The occupation of π₃ in formaldazine from density matrices under an energy cap

Formaldazine, C₂H₄N₂, is the planar all-trans zigzag CH₂–N–N–CH₂, numbered 1 to 4 in that order. Its chain bonds lie in the yz plane at ±30° to +y, with the even atoms towards +z, and all its angles are 120°. Its bonds, and their symmetric copies, are C1–N2 = 1.27, N2–N3 = 1.37 and C–H = 1.09 Å. Ĥ is the Coulomb Hamiltonian of 4 π electrons (26 more are frozen) in 4 orbitals: π₁² π₂² of Hartree–Fock (RHF) in cc-pVDZ, and the 2 virtual π combinations closest to the STO-3G space. Its rounded integrals define a finite-basis problem, not the continuum one. Energies are in mEh, with totals counted from E(RHF) = −186.895 Eh. The Fock levels are π₁ −539 (36% each on N2 and N3), π₂ −380 (29% each on C1 and C4), π₃ 194 (36% each on C1 and C4) and π₄ 332 (29% each on N2 and N3). Percentages are uncertified weights of orbitals on atoms and, below, of vectors in excitations i → a of the RHF determinant (only the largest are listed).

ψ is the lowest of 12 ¹Ag states (in C₂h), and A is the occupation of π₃, the number of electrons in that orbital. Operators are projected on these states. Enclose ⟨A⟩ in ψ by semidefinite programs over the 50 elements of the one- and two-electron density matrices, given the electron number N, the spin S and an upper bound U on the energy. Bounds are rounded outwards. Widths are taken from the printed bounds; other table entries, intermediate steps and diagnostics use unrounded values.

The one-electron matrix of A has the rounded eigenvalues 0 (×3), 1. Filling the unrounded ones from either end with 2 pairs gives A₋ = 0 ≤ A ≤ A₊ = 2. Every state has ⟨O†O⟩ ≥ 0 for O ~ aa (D), a†a† (Q) and a†a (G), and ⟨O†O + OO†⟩ ≥ 0 for aaa (T1) and a†aa (T2). For O ~ a†a that keep its spin and spatial symmetry, the eigenstate ψ also obeys 2 Brillouin equations ⟨[Ĥ, O]⟩ = 0 (B) and, being the lowest, stability, ⟨[O†, [Ĥ, O]]⟩ ≥ 0 (St). So ⟨A⟩ lies between the extremes of A over all density matrices that pass these tests and have ⟨Ĥ⟩ ≤ U; no gap is needed. With U = −59.46, from full CI, verified dual solutions give these intervals, whose widths are in units of 0.0909, the distance from RHF's 0 to the uncertified true 0.0909:
conditions | largest block | seconds | energy ≥ | ⟨A⟩ | width
D and occupations ≤ 2 | 6 | 0.12 | −513 | [A₋, 1.46] | 16
DQ | 6 | 0.13 | −82 | [0.01, 0.31] | 3.3
DQG | 8 | 0.23 | −61.0 | [0.060, 0.131] | 0.78
DQG + B | 8 | 0.22 | −61.0 | [0.060, 0.131] | 0.78
DQG + T1 + T2 | 32 | 0.58 | −59.467 | [0.0886, 0.0933] | 0.052
DQG + T1 + T2 + B | 32 | 0.65 | −59.467 | [0.0886, 0.0933] | 0.052

B removes under 3% of the DQG width. It cannot raise the energy bound, since the relaxed set is closed under orbital rotations. T1 and T2 take the distance from that bound to U from 1.54 to 0.007, for which a square-root law predicts a width of 0.071×√(0.007/1.54) ≈ 0.0048; it is 0.0047. Keeping occupations between 0 and 2, DQG + B gives [0.056, 0.145] without D, [0.056, 0.137] without Q and [0.01, 0.30] without G.

On states of this N and S, with the squares O†O sorted by O's spin, the DQG certificates read, with rounded multipliers, A − 0.060 ⪰ 0.00883(U − Ĥ) + squares, whose mean in ψ includes 41% from triplet G, 25% from singlet G and 19% from singlet D; and 0.131 − A ⪰ 0.0143(U − Ĥ) + squares, whose mean in ψ includes 35% from triplet G, 31% from singlet G and 25% from singlet D. DQG's extreme one-electron density matrices (uncertified) differ most in:
element | of A | at the minimum | in ψ | at the maximum
π₃ | 1 | 0.061 | 0.091 | 0.130
π₂ | 0 | 1.936 | 1.906 | 1.870
π₁ | 0 | 1.949 | 1.941 | 1.927
π₄ | 0 | 0.053 | 0.063 | 0.073
The minimum has |⟨[Ĥ, O]⟩| = 4.8 for the rotation of π₁ into π₃, and a violated doublet T2 condition, led by a†(π₂) a(π₁) a(π₃). The maximum has |⟨[Ĥ, O]⟩| = 3.5 for the rotation of π₁ into π₃, and a violated doublet T2 condition, led by a†(π₂) a(π₃) a(π₁).

Looser caps give these intervals, beside the extremes over genuine states under the same cap:
cap U | all ¹Ag states (uncertified) | DQG | DQG + B | DQG + B + St
none | – | [A₋, A₊] | [A₋, A₊] | [A₋, A₊]
0 (RHF) | [0.00, 0.47] | [A₋, 0.48] | [A₋, 0.48] | [A₋, 0.48]
−57.3 (CISD) | [0.054, 0.139] | [0.04, 0.16] | [0.04, 0.16] | [0.04, 0.16]
−59.46 (full CI) | [0.0887, 0.0932] | [0.060, 0.131] | [0.060, 0.131] | [0.060, 0.131]